Temple's bound for H₆⁵⁺ as a piece of the triangular lattice

Nuclei 1–6, each of charge 1, are fixed in the xy plane at (0,1), (1,0), (1,2), (3,0), (4,1) and (6,1), with x in units of 1 and y in units of √3. An electron in ℝ³, at distances r₁, …, r₆ from them, has H = −½Δ − 1/r₁ − … − 1/r₆ in atomic units. We enclose its ground energy E from a trial function's mean ⟨H⟩ and variance σ².

Bounds are rounded outwards (lower ones down, upper ones up), and gaps come from the printed numbers. Each basis's ⟨H⟩ and Eckart's numerator are rounded up, and ρ and Eckart's denominator down.

The point group is Cs, and no two sites are equivalent. The distances, which the sums use unrounded, are
site | to 1 | to 2 | to 3 | to 4 | to 5 | to 6 | others' charge/distance, summed | ⟨H⟩ in its 1s orbital
1 | 0 | 2 | 2 | 3.46 | 4 | 6 | 1.71 | −2.15
2 | 2 | 0 | 3.46 | 2 | 3.46 | 5.29 | 1.77 | −2.21
3 | 2 | 3.46 | 0 | 4 | 3.46 | 5.29 | 1.52 | −1.99
4 | 3.46 | 2 | 4 | 0 | 2 | 3.46 | 1.83 | −2.27
5 | 4 | 3.46 | 3.46 | 2 | 0 | 2 | 1.83 | −2.27
6 | 6 | 5.29 | 5.29 | 3.46 | 2 | 0 | 1.33 | −1.80

The ground state has no node, so the group leaves it unchanged, and all trial functions below are invariant too. If ρ is at most the next level of that symmetry, then ⟨(H−E)(H−ρ)⟩ ≥ 0, so E ≥ ⟨H⟩ − σ²/(ρ − ⟨H⟩) once ⟨H⟩ < ρ. Birman–Schwinger with N Sturmian shells on each of the 6 sites and a bounded tail certifies these floors under the first three such levels:
N | lowest | second | third | time
2 | −3.68 | −3.64 | −3.60 | 40 ms
4 | −2.66 | −2.49 | −2.35 | 50 ms
6 | −2.55 | −2.33 | −2.15 | 0.2 s
8 | −2.53 | −2.29 | −2.12 | 0.8 s
10 | −2.523 | −2.282 | −2.105 | 3.7 s
So take ρ = −2.29.

As a first trial function u, add up
e^(−0.12r₁²) + 5e^(−r₁²);
8e^(−r₂²);
2e^(−r₃²);
e^(−0.12r₄²) + 10e^(−r₄²);
2e^(−0.12r₅²) + 8e^(−r₅²);
−e^(−0.12r₆²) + 2e^(−r₆²).
With T = −½Δ and V = T − H, normalized u has ⟨T⟩ = 0.554, ⟨V⟩ = 2.960, ‖Tu‖² = 1.0586, 2⟨Tu,Vu⟩ = 4.5629 and ⟨V²⟩ = 9.9016. So ⟨H⟩ is in [−2.407, −2.406] and σ² = ‖Hu‖² − ⟨H⟩² ≈ 1.0586 − 4.5629 + 9.9016 − 5.7913, from unrounded integrals, is at most 0.606, which gives E ≥ −2.407 − 0.606/0.116 ≥ −7.64.

Now give each site Gaussians with exponents 0.025×2.5ʲ, j = 0–31 for s, 1–10 for p, 1–6 for d and 2–4 for f, and keep their combinations of that symmetry; the interval integrals take 44 s. Temple uses the Ritz vector, and Lehmann's bound is Temple's maximized over the basis, which grows in j or in angular momentum, whichever gives the smaller σ². The split is the percentage of σ² within 0.12 of a site, from 0.12 to 1.2, and beyond 1.2 (uncertified).
basis | size | ⟨H⟩ | σ² ≤ | split | Temple | Lehmann | its gap/(−E)
s, j≤3 | 24 | −2.416 | 0.466 | 35/51/14 | −6.12 | −5.97 | 141%
s, j≤6 | 42 | −2.474 | 0.304 | 72/19/9 | −4.13 | −3.98 | 60%
s, j≤10 | 66 | −2.476 | 0.105 | 47/28/25 | −3.05 | −3.01 | 21%
sp, j≤10 | 186 | −2.514 | 0.0522 | 88/5/7 | −2.75 | −2.74 | 9.0%
sp, j≤15 | 216 | −2.5147 | 0.0112 | 44/22/34 | −2.565 | −2.561 | 1.8%
spd, j≤15 | 324 | −2.5167 | 0.00522 | 92/3/5 | −2.540 | −2.540 | 0.93%
spd, j≤20 | 354 | −2.51674 | 0.000937 | 53/18/29 | −2.5209 | −2.5205 | 0.15%
spd, j≤25 | 384 | −2.51674 | 0.000503 | 13/33/54 | −2.5190 | −2.5186 | 0.074%
spdf, j≤25 | 456 | −2.516810 | 0.000120 | 43/22/35 | −2.51734 | −2.51730 | 0.019%
spdf, j≤31 | 492 | −2.516810 | 7.36×10⁻⁵ | 7/36/57 | −2.51714 | −2.51710 | 0.012%
In the last row Temple's bound is 7.36×10⁻⁵/0.227 ≈ 0.00032 under ⟨H⟩, and beats the Sturmian floor −2.523.

Raising the top exponent from 23283 to 2.3×10⁶ divides σ² by 5.6 and lifts Temple's bound by 0.019, while the unrounded ⟨H⟩ moves by 8×10⁻⁹. A missing cusp costs variance in proportion to (charge × ψ)² at the site. The best ψ has |ψ| = 0.21 at {1}, |ψ| = 0.32 at {2}, |ψ| = 0.11 at {3}, |ψ| = 0.39 at {4}, |ψ| = 0.30 at {5} and |ψ| = 0.062 at {6}, which, counting every site, predicts shares of 11%, 25%, 3%, 38%, 22% and 1%; within 0.12 of the sites, the row spd, j≤15 has 11%, 25%, 3%, 37%, 23% and 1% (rounded to total 100%).

Leaving out some of the 492 functions moves the two unrounded bounds as follows:
left out | ⟨H⟩ rises by | Lehmann falls by
j>10 | 7.2×10⁻⁶ | 0.19
exponents up to 0.0625 | 8.2×10⁻⁷ | 1.0×10⁻⁵
p | 0.0018 | 0.034
d | 0.00040 | 0.0083
f | 6.9×10⁻⁵ | 0.0013
those on {1} | 0.0048 | 0.0060
those on {2} | 0.011 | 0.031
those on {3} | 0.0014 | 0.0047
those on {4} | 0.017 | 0.077
those on {5} | 0.010 | 0.012
those on {6} | 0.00043 | 0.0025

The second level's floor from N = 2, −3.64, is under E itself and can't serve as ρ. With ρ = −2.49 from N = 4, Temple's last gap would be 0.0027 in place of 0.00032. Lehmann's method with two levels under ρ = −2.11 gives E ≥ −2.51697. Its floor for the second level of this symmetry, with the second Ritz value, puts that level in [−2.27275, −2.27251], which is [0.24406, 0.24446] above E. By Eckart's inequality, at most (⟨H⟩ − E)/(ρ − E) ≤ 0.00016/0.226 ≤ 0.00071 of the last Ritz vector's squared norm lies outside the true state. Altogether −2.51697 ≤ E ≤ −2.51681.